Local energies for the spin-1/2 XXZ model on a strip of three triangles

The bonds ⟨ij⟩ are 1–2, 1–3, 2–3, 2–4, 3–4, 3–5, 4–5. H = Σ J [Δ SᵢᶻSⱼᶻ − SᵢˣSⱼˣ − SᵢʸSⱼʸ], in the sector whose total Sᶻ is N below its maximum. Enclose the lowest eigenvalue E₀ for
  (a) N = 2; J = 4; Δ = 1/2
  (b) N = 2; J = 4 on 2–4, 8 on 1–2, 4–5 and 16 elsewhere; Δ = −2
  (c) N = 2; J = 4; Δ = −2

Bounds are rounded outwards (lower ones down, upper ones up). Percentages come from the rounded numbers as printed.

(a) No off-diagonal element is positive, so by Perron–Frobenius some ground state is nonnegative and has every symmetry. Up to the site permutation (1 5)(2 4), the amplitudes (with their weights) are ψ₁ on ↓↓↑↑↑ (2), ψ₂ on ↓↑↓↑↑ (2), ψ₃ on ↓↑↑↓↑ (2), ψ₄ on ↓↑↑↑↓ (1), ψ₅ on ↑↓↓↑↑ (2), ψ₆ on ↑↓↑↓↑ (1). The weight w counts the configurations that share an amplitude. H is symmetric for the squared norm Σ wψ², and ⟨H⟩ = Σ wψ(Hψ)/Σ wψ². On the amplitudes, H acts as
  (Hψ)₁ = (1/2)ψ₁ − 2ψ₂ − 2ψ₃ − 2ψ₅
  (Hψ)₂ = −2ψ₁ − (1/2)ψ₂ − 2ψ₃ − 2ψ₄ − 2ψ₅
  (Hψ)₃ = −2ψ₁ − 2ψ₂ − (3/2)ψ₃ − 2ψ₄ − 2ψ₅ − 2ψ₆
  (Hψ)₄ = −4ψ₂ − 4ψ₃ − (1/2)ψ₄
  (Hψ)₅ = −2ψ₁ − 2ψ₂ − 2ψ₃ − (7/2)ψ₅ − 2ψ₆
  (Hψ)₆ = −4ψ₃ − 4ψ₅ − (1/2)ψ₆
The row sums are −11/2, −17/2, −23/2, −17/2, −23/2, −17/2, so E₀ ≥ −23/2 (Gershgorin).

For any positive ψ, the lowest level is a weighted average of the entry-by-entry ratios Hψ/ψ, as the overlap of ψ with that nonnegative ground state shows. So the least ratio is a lower bound (Barta), while ⟨H⟩ is an upper bound. ψ = (4, 5, 6, 5, 6, 5) gives Hψ = (−32, −89/2, −59, −93/2, −61, −101/2), with ratios of about −8, −8.9, −9.83, −9.3, −10.17, −10.1. The least gives E₀ ≥ −61/6 ≥ −10.1667, and ⟨H⟩ = (−256 − 445 − 708 − 465/2 − 732 − 505/2)/(32 + 50 + 72 + 25 + 72 + 25) = −1313/138 ≤ −9.5144.

ψ = (11, 15, 19, 15, 20, 17) gives Hψ = (−205/2, −275/2, −369/2, −287/2, −194, −329/2), with ratios of about −9.32, −9.17, −9.71, −9.57, −9.7, −9.68. The least gives E₀ ≥ −369/38 ≥ −9.7106, and ⟨H⟩ = (−2255 − 4125 − 7011 − 4305/2 − 7760 − 5593/2)/(242 + 450 + 722 + 225 + 800 + 289) = −6525/682 ≤ −9.5674.

ψ = (41, 55, 74, 57, 78, 67) gives Hψ = (−787/2, −1055/2, −707, −1089/2, −747, −1283/2), with ratios of about −9.60, −9.59, −9.55, −9.55, −9.58, −9.57. The least gives E₀ ≥ −787/82 ≥ −9.5976, and ⟨H⟩ = (−32267 − 58025 − 104636 − 62073/2 − 116532 − 85961/2)/(3362 + 6050 + 10952 + 3249 + 12168 + 4489) ≤ −9.5723.

Hence −9.5976 ≤ E₀ ≤ −9.5723, a gap of 0.31% of the trial energy's depth below the best unsymmetrized configuration (at −3/2). Numerically (uncertified) E₀ ≈ −9.57234, so the lower bound has over 99% of the slack.

(b) Now
  (Hψ)₁ = −6ψ₁ − 8ψ₂ − 2ψ₃ − 8ψ₅
  (Hψ)₂ = −8ψ₁ + 14ψ₂ − 8ψ₃ − 8ψ₄ − 4ψ₅
  (Hψ)₃ = −2ψ₁ − 8ψ₂ + 10ψ₃ − 4ψ₄ − 8ψ₅ − 4ψ₆
  (Hψ)₄ = −16ψ₂ − 8ψ₃ + 6ψ₄
  (Hψ)₅ = −8ψ₁ − 4ψ₂ − 8ψ₃ + 16ψ₅ − 8ψ₆
  (Hψ)₆ = −8ψ₃ − 16ψ₅ + 6ψ₆
The row sums are −24, −14, −16, −18, −12, −18, so E₀ ≥ −24.

ψ = (3, 2, 2, 2, 2, 2) gives Hψ = (−54, −36, −34, −36, −32, −36), with ratios −18, −18, −17, −18, −16, −18. The least gives E₀ ≥ −18, and ⟨H⟩ = (−324 − 144 − 136 − 72 − 128 − 72)/(18 + 8 + 8 + 4 + 8 + 4) = −17.52.

ψ = (66, 44, 42, 45, 41, 42) gives Hψ = (−1160, −772, −740, −770, −720, −740), with ratios of about −17.58, −17.55, −17.62, −17.11, −17.56, −17.62. The least gives E₀ ≥ −370/21 ≥ −17.6191, and ⟨H⟩ = (−153120 − 67936 − 62160 − 34650 − 59040 − 31080)/(8712 + 3872 + 3528 + 2025 + 3362 + 1764) ≤ −17.5379.

Hence −17.6191 ≤ E₀ ≤ −17.5379, a gap of 0.70% of the trial energy's depth below the best unsymmetrized configuration (at −6). Numerically E₀ ≈ −17.5388, so the lower bound has 99% of the slack.

(c) Now
  (Hψ)₁ = −2ψ₁ − 2ψ₂ − 2ψ₃ − 2ψ₅
  (Hψ)₂ = −2ψ₁ + 2ψ₂ − 2ψ₃ − 2ψ₄ − 2ψ₅
  (Hψ)₃ = −2ψ₁ − 2ψ₂ + 6ψ₃ − 2ψ₄ − 2ψ₅ − 2ψ₆
  (Hψ)₄ = −4ψ₂ − 4ψ₃ + 2ψ₄
  (Hψ)₅ = −2ψ₁ − 2ψ₂ − 2ψ₃ + 4ψ₅ − 2ψ₆
  (Hψ)₆ = −4ψ₃ − 4ψ₅ + 2ψ₆
The row sums are −8, −6, −4, −6, −4, −6, so E₀ ≥ −8.

ψ = (6, 5, 4, 5, 4, 4) gives Hψ = (−38, −28, −24, −26, −22, −24), with ratios of about −6.33, −5.6, −6, −5.2, −5.5, −6. The least gives E₀ ≥ −19/3 ≥ −6.3334, and ⟨H⟩ = (−456 − 280 − 192 − 130 − 176 − 96)/(72 + 50 + 32 + 25 + 32 + 16) = −1330/227 ≤ −5.8590.

ψ = (8, 6, 5, 6, 5, 5) gives Hψ = (−48, −36, −30, −32, −28, −30), with ratios of about −6, −6, −6, −5.33, −5.6, −6. The least gives E₀ ≥ −6, and ⟨H⟩ = (−768 − 432 − 300 − 192 − 280 − 150)/(128 + 72 + 50 + 36 + 50 + 25) = −2122/361 ≤ −5.8781.

ψ = (83, 61, 51, 57, 50, 52) gives Hψ = (−490, −360, −300, −334, −294, −300), with ratios of about −5.90, −5.90, −5.88, −5.86, −5.88, −5.77. The least gives E₀ ≥ −490/83 ≥ −5.9037, and ⟨H⟩ = (−81340 − 43920 − 30600 − 19038 − 29400 − 15600)/(13778 + 7442 + 5202 + 3249 + 5000 + 2704) ≤ −5.8835.

Hence −5.9037 ≤ E₀ ≤ −5.8835, a gap of 0.52% of the trial energy's depth below the best unsymmetrized configuration (at −2). Numerically E₀ ≈ −5.8837, so the lower bound has over 99% of the slack.